Completing the square for H₅⁴⁺ as a piece of the square lattice

Nuclei 1–5, each of charge 1, are fixed in the xy plane at (0,0), (0,1), (1,1), (1,2) and (2,2), in units of 2. An electron in ℝ³, at distances r₁, …, r₅ from them, has H = −½Δ − 1/r₁ − … − 1/r₅ in atomic units. We bound its ground energy E from below by an inequality that holds point by point.

Bounds are rounded outwards (lower ones down, upper ones up). Gaps, and the percentages of them closed, come from the printed numbers.

For any real vector field F, ‖∇ψ + Fψ‖² ≥ 0 shows that E is at least the infimum of W = V + ½div F − ½|F|², V being H's potential. With unit vectors uᵢ pointing away from the nuclei, div uᵢ = 2/rᵢ. So F = u₁ + u₂ + u₃ + u₄ + u₅ cancels V exactly, but reaches |F| = 5 far away and proves only E ≥ −12.5.

The point group C₂v makes the sites within {1,5} and {2,4} equivalent. The distances are
site | to 1 | to 2 | to 3 | to 4 | to 5
1 | 0 | 2 | 2.83 | 4.47 | 5.66
2 | 2 | 0 | 2 | 2.83 | 4.47
3 | 2.83 | 2 | 0 | 2 | 2.83

Keep those cusps but let F = Σ fᵢuᵢ weaken with tᵢ = rᵢ/(rᵢ + 2.5). Then V + ½div F = Σ [(fᵢ − Zᵢ)/rᵢ + ½uᵢ·∇fᵢ], Zᵢ being the charges. Tuning the coefficients, and then searching among round ones nearby, gives
f₁ = 1 − 2.7t₁ − 3.8t₁² + 0.5t₁t₂ + 1.8t₁t₃ − 0.5t₁t₄ − 0.2t₁t₅,
f₂ = 1 − 2.6t₂ − 2.8t₂² + 1.2t₂t₁ + 1.2t₂t₃ + 1.7t₂t₄ + 1.2t₂t₅,
f₃ = 1 − 0.9t₃ + 1.7t₃(t₁+t₅) + 2.2t₃(t₂+t₄),
and the others by symmetry. Far away every t is 1, so Σ fᵢ = 2×(−3.9) + 2×0.9 + 7.9 = 1.9 and W = −1.805. At some nearer points, in floating point, with W from the two rounded columns before it:
point | all tᵢ | all fᵢ | V + ½div F | ½F² | W
centroid | 0.54 0.40 0.18 0.40 0.54 | −1.42 0.39 1.49 0.39 −1.42 | −2.156 | 0.143 | −2.299
midway 1–2 | 0.29 0.29 0.47 0.59 0.67 | 0.08 0.80 2.25 −0.22 −1.86 | −2.021 | 0.177 | −2.198
midway 2–3 | 0.47 0.29 0.29 0.47 0.59 | −0.98 0.72 1.74 0.14 −1.62 | −2.188 | 0.020 | −2.208
midway 1–3 | 0.36 0.36 0.36 0.56 0.63 | −0.32 0.62 2.01 −0.08 −1.78 | −2.021 | 0.292 | −2.313
midway 2–4 | 0.56 0.36 0.36 0.36 0.56 | −1.39 0.56 1.94 0.56 −1.39 | −2.049 | 0.238 | −2.287
At a nucleus W stays finite, but can depend on the direction of approach: −2.38 ± 0.06 at 1, −2.31 ± 0.17 at 2 and −2.36 ± 0.12 at 3. The lowest value that a search finds is −2.488, at the distances 2.0, 0.70, 2.1, 2.9, 4.5 from the nuclei. Points prove nothing between them, so interval arithmetic covers space, up to symmetry, with about 100000 boxes, and proves W ≥ −2.49 in all of them and beyond. Hence E ≥ −2.49.

W is concave in the coefficients, so tuning them is a convex problem. The proved floors below come from unrounded coefficients, tuned with a penalty on their size and a margin far away to spare boxes; the last column is the optimum without those, on sample points and uncertified. If ten million boxes give no proof, the penalty is raised, and the table counts only the last try. Gaps are measured from the top of −2.3314 ≤ E ≤ −2.3274, which 14 Sturmian shells give in 2.2 s.
terms in fᵢ | coefficients | E ≥ | gap/(−E) | boxes | time | optimum
tᵢ | 3 | −3.51 | 51% | 2000 | 0.4 s | −3.49
up to tᵢ² | 6 | −3.15 | 35% | 70000 | 0.4 s | −3.13
up to tᵢ⁴ | 12 | −2.64 | 13% | 90000 | 0.7 s | −2.60
up to tᵢ², tᵢtⱼ | 16 | −2.398 | 3.0% | 1000000 | 4.0 s | −2.396
up to tᵢ³, tᵢtⱼ | 19 | −2.373 | 2.0% | 2000000 | 6.5 s | −2.370
up to tᵢ⁴, tᵢtⱼ, tᵢ²tⱼ, tᵢtⱼ² | 42 | −2.359 | 1.4% | 3000000 | 11 s | −2.346

From the optimum −3.13, two more powers of tᵢ close 66% of the gap, and the products tᵢtⱼ instead close 91%. Leaving out one product and its symmetric partners lowers the optimum −2.396 to −2.452 for t₂t₃ (2 apart), −2.448 for t₂t₄ (2.83 apart), −2.433 for t₁t₄ (4.47 apart) and −2.413 for t₁t₂ (2 apart), but widens the fourth row's optimal gap by under a fifth for t₁t₃ (2.83 apart) or t₁t₅ (5.66 apart).